29 free fermions in a polyomino of 13 squares

· · A B C
· · D E ·
F G H I ·
J K L M ·

A to M are unit squares. Spinless fermions fill the lowest 29 levels λₙ of the continuum −∇² in their union, which has hard walls. Bound each level and the total energy. Which level is sin πx sin πy?

Bounds are rounded outwards (lower ones down, upper ones up). Gaps and percentages come from the printed bounds.

With area 13, the Li–Yau bound on the sum is 2π×29²/13 ≥ 406.4. Cutting the region into rectangles, and freeing each side that isn't entirely wall, lowers every level. A rectangle's levels are π² times the sum of (half-waves/length)² along x and y:

piece | size | hard on | levels/π²
ABDE | 2×2 | left, top | (1/4)² + (1/4)² = 1/8; (1/4)² + (3/4)² = 5/8; (3/4)² + (1/4)² = 5/8; (3/4)² + (3/4)² = 9/8; (1/4)² + (5/4)² = 13/8; (5/4)² + (1/4)² = 13/8; (3/4)² + (5/4)² = 17/8; (5/4)² + (3/4)² = 17/8; (1/4)² + (7/4)² = 25/8; (5/4)² + (5/4)² = 25/8; (7/4)² + (1/4)² = 25/8; too high: (3/4)² + (7/4)² = 29/8
C | 1×1 | right, bottom, top | (1/2)² + 1 = 5/4; too high: (3/2)² + 1 = 13/4
FGHIJKLM | 4×2 | left, right, bottom | (1/4)² + (1/4)² = 1/8; (1/2)² + (1/4)² = 5/16; (1/4)² + (3/4)² = 5/8; (3/4)² + (1/4)² = 5/8; (1/2)² + (3/4)² = 13/16; 1 + (1/4)² = 17/16; (3/4)² + (3/4)² = 9/8; 1 + (3/4)² = 25/16; (1/4)² + (5/4)² = 13/8; (5/4)² + (1/4)² = 13/8; (1/2)² + (5/4)² = 29/16; (3/4)² + (5/4)² = 17/8; (5/4)² + (3/4)² = 17/8; (3/2)² + (1/4)² = 37/16; 1 + (5/4)² = 41/16; (3/2)² + (3/4)² = 45/16; (1/4)² + (7/4)² = 25/8; (5/4)² + (5/4)² = 25/8; (7/4)² + (1/4)² = 25/8; too high: (1/2)² + (7/4)² = 53/16

Hard partitions raise every level:

piece | size | levels/π²
ABDEHILM | 2×4 | (1/2)² + (1/4)² = 5/16; (1/2)² + (1/2)² = 1/2; (1/2)² + (3/4)² = 13/16; 1 + (1/4)² = 17/16; (1/2)² + 1 = 5/4; 1 + (1/2)² = 5/4; 1 + (3/4)² = 25/16; (1/2)² + (5/4)² = 29/16; 1 + 1 = 2; (3/2)² + (1/4)² = 37/16; (1/2)² + (3/2)² = 5/2; (3/2)² + (1/2)² = 5/2; 1 + (5/4)² = 41/16; (3/2)² + (3/4)² = 45/16; 1 + (3/2)² = 13/4; (3/2)² + 1 = 13/4; (1/2)² + (7/4)² = 53/16; (3/2)² + (5/4)² = 61/16; 1 + (7/4)² = 65/16; 2² + (1/4)² = 65/16; too high: (1/2)² + 2² = 17/4
C | 1×1 | 1 + 1 = 2; too high: 1 + 2² = 5
FGJK | 2×2 | (1/2)² + (1/2)² = 1/2; (1/2)² + 1 = 5/4; 1 + (1/2)² = 5/4; 1 + 1 = 2; (1/2)² + (3/2)² = 5/2; (3/2)² + (1/2)² = 5/2; 1 + (3/2)² = 13/4; (3/2)² + 1 = 13/4; too high: (1/2)² + 2² = 17/4

Crouzeix–Raviart levels μₙ on triangles of diameter at most h give 1/λₙ ≤ 1/μₙ + (0.1893h)² (Liu). This proves λ₃₂ ≥ 39.6, which lets the Lehmann–Goerisch method turn 31 piecewise polynomial Ritz functions into lower bounds. Level by level, there are four lower bounds and two upper ones:

n | ≥ cut | ≥ enclosing 5×4 box | ≥ Liu | ≥ Lehmann | ≤ Ritz | ≤ partitioned
1 | 1.23 | 1.01 | 2.39 | 2.4015 | 2.4016 | 3.09
2 | 1.23 | 2.19 | 3.73 | 3.7443 | 3.7444 | 4.94
3 | 3.08 | 2.86 | 4.84 | 4.8564 | 4.8565 | 4.94
4 | 6.16 | 4.04 | 7.22 | 7.2471 | 7.2472 | 8.02
5 | 6.16 | 4.16 | 7.84 | 7.8882 | 7.8883 | 10.49
6 | 6.16 | 5.94 | 10.18 | 10.2463 | 10.2464 | 12.34
7 | 6.16 | 6.02 | 10.38 | 10.4425 | 10.4427 | 12.34
8 | 8.01 | 6.93 | 11.75 | 11.8171 | 11.8172 | 12.34
9 | 10.48 | 7.13 | 12.26 | 12.3294 | 12.3295 | 12.34
10 | 11.10 | 8.78 | 13.45 | 13.5346 | 13.5347 | 15.43
11 | 11.10 | 9.10 | 14.69 | 14.7800 | 14.7802 | 17.89
12 | 12.33 | 10.26 | 16.74 | 16.8494 | 16.8495 | 19.74
13 | 15.42 | 10.48 | 17.64 | 17.7914 | 17.7915 | 19.74
14 | 16.03 | 11.44 | 17.77 | 17.9006 | 17.9007 | 19.74
15 | 16.03 | 11.86 | 19.60 | 19.7392 | 19.7393 | 22.83
16 | 16.03 | 12.33 | 21.98 | 22.2482 | 22.2484 | 24.68
17 | 16.03 | 13.42 | 22.45 | 22.6707 | 22.6709 | 24.68
18 | 17.88 | 14.82 | 23.74 | 23.9986 | 23.9988 | 24.68
19 | 20.97 | 15.42 | 24.10 | 24.3532 | 24.3534 | 24.68
20 | 20.97 | 15.81 | 24.36 | 24.6273 | 24.6275 | 25.30
21 | 20.97 | 16.18 | 24.87 | 25.1332 | 25.1334 | 27.76
22 | 20.97 | 16.67 | 27.19 | 27.4748 | 27.4752 | 32.08
23 | 22.82 | 17.00 | 27.78 | 28.0962 | 28.0967 | 32.08
24 | 25.29 | 18.97 | 30.58 | 30.9372 | 30.9382 | 32.08
25 | 27.75 | 19.73 | 31.51 | 31.8972 | 31.8987 | 32.08
26 | 30.84 | 19.76 | 32.01 | 32.4872 | 32.4881 | 32.70
27 | 30.84 | 19.96 | 32.05 | 32.5316 | 32.5325 | 37.63
28 | 30.84 | 21.73 | 33.68 | 34.1210 | 34.1236 | 40.10
29 | 30.84 | 21.81 | 35.60 | 36.0806 | 36.0870 | 40.10

Below, bracketing sums the cut and partitioned columns, and the finer Liu row and the last row sum theirs. The other rows are separate runs. Rows with a polynomial degree use Lehmann–Goerisch and Ritz, on meshes that are plain or graded towards the re-entrant corners. Liu's totals are compared with the last upper bound.

method | size | total ≥ | total ≤ | gap/upper | time
bracketing | 3 and 3 pieces | 463 | 627 | 26% | –
Liu, h = 0.35 | 588 edges | 489.2 | – | 14% | 0.1 s
Liu, h = 0.088 | 9840 edges | 562.3 | – | 1.0% | 2.0 s
degree 2 | 173 functions | no bound, as Ritz value 31 is 41.82 | 598.9 | – | 20 ms
degree 3 | 415 functions | 551 | 571 | 3.5% | 60 ms
degree 3, graded | 619 functions | 555 | 570 | 2.6% | 0.1 s
degree 5, graded | 2371 functions | 568.225 | 568.243 | 0.0032% | 0.3 s

The function sin πx sin πy vanishes on every grid line, so 2π² = 19.739… is an exact level. Only the enclosure of λ₁₅ contains it, so it is that level, and simple. It has 13 nodal domains, where Courant's theorem allows 15.